Moment hierarchy for the transverse-field Ising ferromagnet on a six-coordinated trigonal net, J = (−1, −0.8, −1), h = 2.5

Spins 1/2 with Pauli matrices X, Y, Z sit on an infinite six-coordinated trigonal net. Its 3D cell has six sites (A1 to A6), and A2(0,1,0) is A2 shifted by (0,1,0) cells. Each cell's 18 bonds form three symmetry classes:
class 1, J₁ = −1: A1–A2, A1–A2(0,1,0), A3–A4, A3–A4(1,0,0), A5–A6(0,1,0), A5–A6(0,1,−1) (making chains)
class 2, J₂ = −0.8: A1–A5, A1–A5(1,0,0), A2–A3, A2–A3(0,0,−1), A4–A6, A4–A6(0,1,0) (making chains)
class 3, J₃ = −1: A1–A2(1,0,0), A1–A2(0,1,−1), A3–A4(0,0,1), A3–A4(1,−1,0), A5–A6, A5–A6(1,1,−1) (making chains)
H = Σ J ZᵢZⱼ − h Σ Xᵢ counts each bond once, with h = 2.5. Bound the ground-state energy per site, e.

Bounds and proved ranges are rounded outwards (lower ends down, upper ends up). Gaps and percentages come from the printed numbers.

Let z₁, z₂, z₃ be the means of ⟨ZZ⟩ over each class and x that of ⟨X⟩ over the sites. Then e = −z₁ − 0.8 z₂ − z₃ − 2.5 x. Squares give a first bound. Products are symmetrized, so that anticommuting strings cancel, and a string outside H is bounded by ±1.
Call A1 site 0 and A2, A2(0,1,0), A5, A5(1,0,0), A2(1,0,0), A2(0,1,−1) sites 1 to 6, with T₁ = Z₀Z₁+Z₀Z₂, T₂ = Z₀Z₃+Z₀Z₄, T₃ = Z₀Z₅+Z₀Z₆ and T₄ = X₀. For V = −1.5 + 0.2 T₁ + 0.16 T₂ + 0.2 T₃ + T₄,
  0 ≤ V² = 2.25 − 0.6 T₁ − 0.48 T₂ − 0.6 T₃ − 3T₄ + 0.04 T₁² + 0.064 T₁T₂ + 0.08 T₁T₃ + 0.4 T₁T₄ + 0.0256 T₂² + 0.064 T₂T₃ + 0.32 T₂T₄ + 0.04 T₃² + 0.4 T₃T₄ + T₄².
On average T₁ = 2z₁, T₂ = 2z₂, T₃ = 2z₃, T₄ = x, T₁² ≤ 4, T₁T₂ ≤ 4, T₁T₃ ≤ 4, T₁T₄ = 0, T₂² ≤ 4, T₂T₃ ≤ 4, T₂T₄ = 0, T₃² ≤ 4, T₃T₄ = 0 and T₄² = 1, so −1.2 z₁ − 0.96 z₂ − 1.2 z₃ − 3x ≥ −4.5044.
Multiplying by 5/6 gives e ≥ −3.7537.

Any state bounds e from above. These repeat a unit along the given cell vectors, perhaps with commuting or disjoint gates on top, so that interval arithmetic can evaluate them on the infinite lattice.
optimized unit | repeated by | e ≤
six unentangled spins | (1,0,0) (0,1,0) (0,0,1) | −3.3580
six spins with 18 commuting gates exp(−iθSᶻSᶻ), one a bond, in local axes | (1,0,0) (0,1,0) (0,0,1) | −3.3636
one 16-site and one 8-site cluster | (2,0,0) (1,−1,−1) (0,1,−1) | −3.3604
one 16-site and one 8-site cluster joined by six 4-site gates | (1,1,−2) (1,−1,0) (0,1,1) | −3.3621

The matrix ⟨P†Q⟩ over any list of operators is positive semidefinite in every state. A ground state averaged over symmetries keeps its energy, so entries can be equated under translations and 6 point operations, and many vanish or coincide by spin symmetries and time reversal. Optimizing over the remaining entries, or moments, is a semidefinite program, whose dual certificate is verified in interval arithmetic. The list is centred on A1, with 1 included, and reach is the sum of an operator's sites' distances from the centre, in bonds. For example, with A1, A2, A5, A2(1,0,0) as sites 0 to 3, the matrix's real part includes
P \ Q | Z₀ | Z₁ | Z₂ | Z₃ | iY₀
Z₀ | 1 | z₁ | z₂ | z₃ | x
Z₁ | z₁ | 1 | ⟨Z₁Z₂⟩ | ⟨Z₁Z₃⟩ | 0
Z₂ | z₂ | ⟨Z₁Z₂⟩ | 1 | ⟨Z₂Z₃⟩ | 0
Z₃ | z₃ | ⟨Z₁Z₃⟩ | ⟨Z₂Z₃⟩ | 1 | 0
iY₀ | x | 0 | 0 | 0 | 1

rung | operators added (how many) | moments | e ≥ | relative gap to −3.3636 | uncertified z₁, z₂, z₃, x | seconds
1 | X, Y, Z to reach 1 (21); H's own bond strings to reach 1 (6) | 79 | −3.4470 | 2.5% | 0.77, 0.77, 0.77, 0.51 | <0.1
2 | X, Y, Z to reach 2 (99) | 511 | −3.3944 | 0.92% | 0.79, 0.79, 0.79, 0.48 | 0.2
3 | other Pauli strings on bonds to reach 1 (48) | 1342 | −3.3737 | 0.30% | 0.79, 0.79, 0.79, 0.47 | 1
4 | H's own bond strings to reach 3 (36) | 2260 | −3.3737 | 0.30% | 0.79, 0.79, 0.79, 0.47 | 3

Starting from rung 3's −3.3737, each group of operators is either dropped or extended by one shell:
operators | e ≥ if dropped | next reach (how many) | moments | e ≥ if extended
X, Y, Z | −3.4073 | not run | – | –
H's own bond strings | −3.3737 | 3 (36) | 2260 | −3.3737
other Pauli strings on bonds | −3.3944 | not run | – | –
Dropping X, Y, Z costs most, 0.0336 or 333% of that rung's gap.

Rung 3 raises the −3.7537 worked out above to −3.3737, with a separate certificate that isn't printed. So −3.3737 ≤ e ≤ −3.3636, which is 0.0056 to 0.0157 below the unentangled state's −3.3580. Quantum Monte Carlo on 1296 sites at temperature 1/10 gives an uncertified −3.3641 ± 0.0007. Minimizing and maximizing a mean under rung 3 and e ≤ −3.3636 bounds it too.
symmetry-averaged mean | rung 4, uncertified | best trial state | proved range
z₁ | 0.789 | 0.795 | 0.727 to 0.842
z₂ | 0.788 | 0.794 | 0.725 to 0.842
z₃ | 0.789 | 0.795 | not run
x | 0.466 | 0.455 | 0.403 to 0.530
ZZ on A1–A3(0,1,−1) (2 steps) | 0.784 | not run | 0.715 to 0.842
ZZ on A1–A3 (2 steps) | 0.783 | not run | 0.714 to 0.841
ZZ on A1–A4(1,0,0) (3 steps) | 0.781 | not run | 0.706 to 0.842
ZZ on A1–A4 (3 steps) | 0.784 | not run | not run
ZZ on A1–A6(1,0,−1) (4 steps) | 0.785 | not run | not run

At other values of h, rung 3 and a state with commuting gates, its repeating unit and angles chosen afresh for each row, give these bounds, beside the rung's uncertified means:
h | e ≥ | e ≤ | relative gap | z₁ | z₂ | z₃ | x | ZZ on A1–A3(0,1,−1)
1 | −2.8904 | −2.8894 | 0.035% | 0.97 | 0.97 | 0.97 | 0.18 | 0.97
1.5 | −3.0042 | −3.0016 | 0.087% | 0.93 | 0.93 | 0.93 | 0.27 | 0.93
2 | −3.1650 | −3.1594 | 0.18% | 0.87 | 0.87 | 0.87 | 0.37 | 0.87
3 | −3.6315 | −3.6153 | 0.45% | 0.69 | 0.69 | 0.69 | 0.57 | 0.68
3.5 | −3.9393 | −3.9156 | 0.61% | 0.58 | 0.57 | 0.58 | 0.67 | 0.56
4.5 | −4.7064 | −4.6692 | 0.80% | 0.29 | 0.28 | 0.29 | 0.86 | 0.24